A Delsarte–Yudin test of 2 mutually unbiased real bases in dimension 64 as a ground state of 1/(r² + 1) on ℝP⁶³

N = 128 undirected axes in ℝ⁶⁴ act as classical particles. Two at an angle θ have the distance r = sin θ. The energy E sums 1/(r² + 1) over all 8128 pairs, and E₀ is its minimum. The candidate is 2 of the 33 mutually unbiased bases that are known to exist here.

Bounds are rounded outwards (lower ones down, upper ones up). Unlike other decimals, differences from a bound (also as percentages) use its printed value.

A vector is orthogonal to the 63 others of its basis, and has squared overlap 1/64 with the 64 in other bases.

With t = cos²θ, a pair has f(t) = 1/(2 − t). The zonal polynomials of ℝP⁶³ are P₁ = (64t − 1)/63, P₂ = (1496t² − 132t + 1)/1365, P₃ = (22848t³ − 4760t² + 204t − 1)/18291, … Decimals are calculated from unrounded values, and then rounded.
t | partners n | f | P₁ | P₂ | P₃
0 | 63 | 1/2 | −1/63 | 1/1365 | −1/18291
1/64 | 64 | 64/127 | 0 | −17/33280 | 217/3567616
So E/N = ½ Σ n f = 16193/508. The candidate's structure factors S_k = 1 + Σ n P_k are S₁ = 0, S₂ = 527/520, S₃ = 55769/55744, so it's a 1-design. Any configuration's S_k are sums of squares, and for h = Σ c_k P_k,
2E/N = 128c₀ − h(1) + Σ n (f − h) + Σ_(k≥1) c_k S_k.
A bound needs h ≤ f and c₁, c₂, … ≥ 0.

Interpolating f at its own 0, 1/64, 1/64 gives Newton coefficients 1/2, 32/127, 2048/16129, and h = 178837/354838 + (70497/274193) P₁ + 0.115857344 P₂. It proves E₀/N ≥ 31.81727, and misses the candidate by (c₂S₂)/2 ≈ 0.0587.

With S₁ = 0 the 127 partners have the mean t = 1/127, so Jensen's inequality suggests a tangent there. At t = 1/127, f = 127/253 and f′ = 16129/64009, so the tangent is h = 0.503929379 + 0.248043 P₁. The slack f − h = (16129/64009)(t − 1/127)²/(2 − t) is nonnegative on [0, 1). Hence E₀/N ≥ (128c₀ − h(1))/2 ≈ (128 × 0.503929379 − 48133/64009)/2, and
31.875494 ≤ E₀/N ≤ 31.875985.

These bounds differ by 0.000491, which is 0.38% of the 0.128 saved over random positions. Of the slack, 50.2% comes from t = 0 and 49.8% from t = 1/64.